Charge transfer with three strictly correlated electrons on 8 sites of a triangular lattice

A finite lattice model has three electrons, at most one per site. Along two unit vectors at 60°, the sites are A (2,0), B (2,1), C (0,2), D (1,2), E (2,2), F (0,3), G (1,3), H (0,4):

    A
     B
  C D E
   F G
    H

The screened pair energy 200 exp(−r/5)/r is rounded to w = 164, 82, 67, 45, 29 at squared distances r² = 1, 3, 4, 7, 12. For 0 ≤ x ≤ 0.5 the mean occupations are ρ = A x, B 0.5 − x, C 0.3, D 0.9 − x, E 0.4, F 0.3 + x, G 0.6 − x, H x. A plan is a mixture of configurations (lists of occupied sites) with these means, and V(x) is the least mean repulsion of any plan.

The pair energies are
    B  C   D   E   F   G   H
A 164 67  82  67  45  45  29
B     82 164 164  67  82  45
C        164  67 164  82  67
D            164 164 164  82
E                 82 164  67
F                    164 164
G                        164

Lower bounds. For a potential u on the sites, let c be the least of repulsion minus summed u over the 56 configurations. Averaging over a plan gives V(x) ≥ c + Σ u_i ρ_i(x), a line of slope u_A + u_F + u_H − u_B − u_D − u_G. Each u below is optimal at the stated x, and a configuration that attains c is in brackets.
1. At x = 0, u = (0, 119, 119, 283, 141, 134, 156, 37) has c = 291 − 439 = −148 (ADG) and Σuρ = 540.1 − 387x, so V ≥ 392.1 − 387x.
2. At x = 0.5, u = (0, 38, 119, 172, 75, 231, 135, 119) has c = 291 − 403 = −112 (ADF) and Σuρ = 389.8 + 5x, so V ≥ 277.8 + 5x.
3. Lines 1 and 2 cross at x ≈ 0.29, where u = (0, 67, 120, 231, 119, 187, 186, 89) has c = 291 − 418 = −127 (ADF) and Σuρ = 492.7 − 208x, so V ≥ 365.7 − 208x.
4. Lines 1 and 3 cross at x ≈ 0.15, where u = (0, 98, 119, 262, 120, 186, 187, 89) has c = 291 − 449 = −158 (ADG) and Σuρ = 536.5 − 272x, so V ≥ 378.5 − 272x.
5. Lines 2 and 3 cross at x ≈ 0.41, where u = (0, 59, 119, 216, 119, 231, 179, 119) has c = 291 − 447 = −156 (ADF) and Σuρ = 483.9 − 104x, so V ≥ 327.9 − 104x.
6. Lines 1 and 4 cross at x ≈ 0.12, where u = (0, 119, 119, 283, 141, 186, 208, 89) has c = 291 − 491 = −200 (ADG) and Σuρ = 586.9 − 335x, so V ≥ 386.9 − 335x.
7. Lines 3 and 5 cross at x ≈ 0.36, where u = (0, 59, 120, 231, 119, 217, 194, 119) has c = 291 − 448 = −157 (ADF) and Σuρ = 502.5 − 148x, so V ≥ 345.5 − 148x.
8. Lines 2 and 5 cross at x ≈ 0.46, where u = (0, 59, 119, 193, 96, 231, 156, 119) has c = 291 − 424 = −133 (ADF) and Σuρ = 440.2 − 58x, so V ≥ 307.2 − 58x.
9. Lines 3 and 7 cross at x ≈ 0.34, where u = (0, 59, 120, 231, 119, 195, 194, 97) has c = 291 − 426 = −135 (ADF) and Σuρ = 495.9 − 192x, so V ≥ 360.9 − 192x.

Upper bounds. At both ends, and wherever the highest line changes, a plan attains it:
x = 0: 0.4 BDG + 0.3 DEF + 0.1 BCG + 0.1 CDE + 0.1 CDG costs 0.4·410 + 0.3·410 + 0.1·246 + 0.1·395 + 0.1·410 = 392.1.
Lines 1 and 6, x = 5.2/52 = 0.1: 0.4 DEF + 0.2 BCG + 0.1 ADG + 0.1 BDG + 0.1 BDH + 0.1 CDG costs 0.4·410 + 0.2·246 + 0.1·291 + 0.1·410 + 0.1·291 + 0.1·410 = 353.4.
Lines 6 and 4, x = 8.4/63 = 2/15: 0.4 DEF + 0.2 BCG + 2/15 ADG + 2/15 BDH + 0.1 CDG + 1/30 BFG costs 0.4·410 + 0.2·246 + (2/15)·291 + (2/15)·291 + 0.1·410 + (1/30)·313 = 10267/30.
Lines 4 and 3, x = 12.8/64 = 0.2: 0.4 DEF + 0.2 ADH + 0.2 BCG + 0.1 BFG + 0.1 CDG costs 0.4·410 + 0.2·193 + 0.2·246 + 0.1·313 + 0.1·410 = 324.1.
Lines 3 and 9, x = 4.8/16 = 0.3: 0.2 ADF + 0.2 BFG + 0.2 CEH + 0.2 DEF + 0.1 ADH + 0.1 CDG costs 0.2·291 + 0.2·313 + 0.2·201 + 0.2·410 + 0.1·193 + 0.1·410 = 303.3.
Lines 9 and 7, x = 15.4/44 = 0.35: 0.2 ADF + 0.2 CEH + 0.2 DEF + 0.15 BFG + 0.1 AFG + 0.1 CDH + 0.05 ADH costs 0.2·291 + 0.2·201 + 0.2·410 + 0.15·313 + 0.1·254 + 0.1·313 + 0.05·193 = 293.7.
Lines 7 and 5, x = 17.6/44 = 0.4: 0.3 ADF + 0.3 CEH + 0.1 AFG + 0.1 BFG + 0.1 DEF + 0.1 DFH costs 0.3·291 + 0.3·201 + 0.1·254 + 0.1·313 + 0.1·410 + 0.1·410 = 286.3.
Lines 5 and 8, x = 20.7/46 = 0.45: 0.25 ADF + 0.25 CEH + 0.2 DFH + 0.1 AEF + 0.1 AFG + 0.05 BFG + 0.05 CEF costs 0.25·291 + 0.25·201 + 0.2·410 + 0.1·194 + 0.1·254 + 0.05·313 + 0.05·313 = 281.1.
Lines 8 and 2, x = 29.4/63 = 7/15: 7/30 ADF + 7/30 CEH + 0.2 DFH + 2/15 AFG + 0.1 AEF + 1/15 CEF + 1/30 BFH costs (7/30)·291 + (7/30)·201 + 0.2·410 + (2/15)·254 + 0.1·194 + (1/15)·313 + (1/30)·276 = 4202/15.
x = 0.5: 0.2 ADF + 0.2 CEH + 0.2 DFH + 0.1 AEF + 0.1 AFG + 0.1 AFH + 0.1 CEF costs 0.2·291 + 0.2·201 + 0.2·410 + 0.1·194 + 0.1·254 + 0.1·238 + 0.1·313 = 280.3.
Mixing neighbouring plans attains it in between, so V is exact throughout. Its greatest sag below its end-to-end chord is 23.28, and relative to that the largest gap was 111% with 2 lines, 22% with 3 or 4, 6.9% with 5 or 6 and 2.5% with 7 or 8.

At a kink two potentials are optimal, so their difference stops a combination of counts n from fluctuating:
x | slope | in every optimal plan
0.1 | −387 → −335 | n(FGH) = 1
2/15 | −335 → −272 | n(ACFH) = 1
0.2 | −272 → −208 | 32n(CF) + 31n(AH) + 30n(EG) = 62, and also n(BD) = 1
0.3 | −208 → −192 | n(FGH) − n(B) = 1
0.35 | −192 → −148 | n(FH) = 1
0.4 | −148 → −104 | 14n(F) − n(C) − 15n(DG) = −1, and also n(CF) = 1
0.45 | −104 → −58 | n(DEG) = 1
7/15 | −58 → 5 | n(ACFH) = 2
For any bias b between −272 and −208, V(x) − bx is least at x = 0.2.